Temple and Lehmann bounds for the Hellmann pseudopotential in the p wave

In the continuum in three dimensions, H = −½∇² + V(r) in atomic units, with V(r) = −1/r + 0.5e^(−0.1r)/r. Bound the lowest level E with ℓ = 1, using N-term polynomials in r times r² e^(−0.3r) or in r² times r² e^(−0.015r²) as reduced radial functions. Errors are relative to the binding energy.

Bounds are rounded outwards (lower ones down, upper ones up), and Temple's parameter ρ is rounded down. Errors and the gap come from the printed numbers.

Temple's bound, E ≥ ⟨H⟩ − σ²/(ρ − ⟨H⟩) with σ² = ⟨H²⟩ − ⟨H⟩², follows from (H − E)(H − ρ) ≥ 0. It needs a ρ above ⟨H⟩ and no higher than the rest of this sector's spectrum. Interval arithmetic shows V ≥ −0.01337 − 0.69/r. That Coulomb potential, a constant plus ½[−b/r] with b = 1.38, adds ½[−b²/(2n + 4)²] to that constant for n nodes. It therefore has its second level at −0.01337 + ½[−(1.38/6)²] ≈ −0.03982, so take ρ = −0.03982. For reference, node counting gives −0.0646551935 < E < −0.0646551934. The tables give the N-term Ritz upper bound, that state's variance and Temple bound, and Lehmann's lower bound. Brackets give errors from the middle of the node count's interval.

For u = r² e^(−0.3r), Hu/u = −0.4/r − 0.045 + 0.5e^(−0.1r)/r. ⟨1/r⟩ = 3/20 = 0.15 and ⟨e^(−0.1r)/r⟩ = 972/12005 ≈ 0.0809663, so ⟨H⟩ ≈ −0.0645169. The square is 0.16/r² + 0.036/r + 0.002025 − 0.4e^(−0.1r)/r² − 0.045e^(−0.1r)/r + 0.25e^(−0.2r)/r², so ⟨H²⟩ ≈ 0.00480000 + 0.00540000 + 0.00202500 − 0.00755685 − 0.00364348 + 0.00316406 ≈ 0.00418873 and σ² ≈ 0.00002630. Temple subtracts 0.00002630/0.02470 ≈ 0.001065.
With u normalized and ru added, the matrices of 1, H and H² are S ≈ [[1, 8.33333], [8.33333, 83.3333]], H ≈ [[−0.0645169, −0.543668], [−0.543668, −4.93096]] and G ≈ [[0.00418873, 0.0347866], [0.0347866, 0.316164]]. From the unrounded entries, Ritz's equation is λ² + 0.08972899λ + 0.001623992 ≈ 0. Lehmann's bound, the best Temple bound in the span, is the root below ρ of det(G − ρH − λ(H − ρS)), here λ² − 0.0009603540λ − 0.004251109 ≈ 0.
N | Ritz | its σ² | its Temple bound | Lehmann
1 | −0.064516 (0.22%) | 0.0000263 | −0.06559 (1.4%) | −0.06559 (1.4%)
2 | −0.064583 (0.11%) | 0.00001135 | −0.06505 (0.61%) | −0.064723 (0.10%)
3 | −0.0646533 (0.0029%) | 2.49×10⁻⁷ | −0.0646634 (0.013%) | −0.0646574 (0.0034%)
4 | −0.064655164 (0.000046%) | 1.94×10⁻⁸ | −0.06465595 (0.0012%) | −0.06465551 (0.00049%)
6 | −0.0646551920 (2.2×10⁻⁶%) | 6.78×10⁻¹⁰ | −0.064655220 (0.000041%) | −0.0646552003 (0.000011%)
At N = 6 (60 ms), the Ritz state's innermost 1% of probability carries 72% of σ², and its outermost 1% carries 6%. The node count's ρ = −0.0363 would take Lehmann's bound to −0.0646551990 (8.6×10⁻⁶%).

For u = r² e^(−0.015r²), Hu/u = −1/r + 0.075 − 0.00045r² + 0.5e^(−0.1r)/r. ⟨1/r⟩ = 2√3/(15√π) ≈ 0.130294, ⟨r²⟩ = 250/3 ≈ 83.3333 and ⟨e^(−0.1r)/r⟩ ≈ 0.0627816, so ⟨H⟩ ≈ −0.0614032. The square is 1/r² − 0.15/r + 0.005625 + 0.0009r − 0.0000675r² + 0.0000002025r⁴ − e^(−0.1r)/r² + 0.075e^(−0.1r)/r − 0.00045r e^(−0.1r) + 0.25e^(−0.2r)/r², so ⟨H²⟩ ≈ 0.02000000 − 0.01954410 + 0.00562500 + 0.00781764 − 0.00562500 + 0.00196875 − 0.01080925 + 0.00470862 − 0.00155658 + 0.00156003 ≈ 0.00414511 and σ² ≈ 0.00037476. Temple subtracts 0.00037476/0.021583 ≈ 0.01736.
Adding r²u gives S ≈ [[1, 83.3333], [83.3333, 9722.22]], H ≈ [[−0.0614032, −5.08174], [−5.08174, −481.552]] and G ≈ [[0.00414511, 0.330598], [0.330598, 29.8867]]. From the unrounded entries, Ritz's equation is λ² + 0.0833657λ + 0.00134812 ≈ 0. Lehmann's is λ² + 0.0565349λ − 0.00164522 ≈ 0.
N | Ritz | its σ² | its Temple bound | Lehmann
1 | −0.0614 (5.0%) | 0.000375 | −0.0788 (22%) | −0.0788 (22%)
2 | −0.0614 (5.0%) | 0.000382 | −0.0792 (22%) | −0.0778 (20%)
3 | −0.0635 (1.8%) | 0.000268 | −0.0749 (16%) | −0.0711 (10%)
4 | −0.06367 (1.5%) | 0.000264 | −0.0748 (16%) | −0.0710 (9.8%)
6 | −0.06418 (0.73%) | 0.000205 | −0.0726 (12%) | −0.0691 (6.9%)
8 | −0.06438 (0.43%) | 0.000166 | −0.0712 (10%) | −0.0682 (5.5%)
At N = 8 (1.7 s), the Ritz state's innermost 1% of probability carries 71% of σ², and its outermost 1% carries 2%.

With ρ = −0.03982, the tables give at best −0.0646552003 ≤ E ≤ −0.0646551920, a gap of 0.000013%.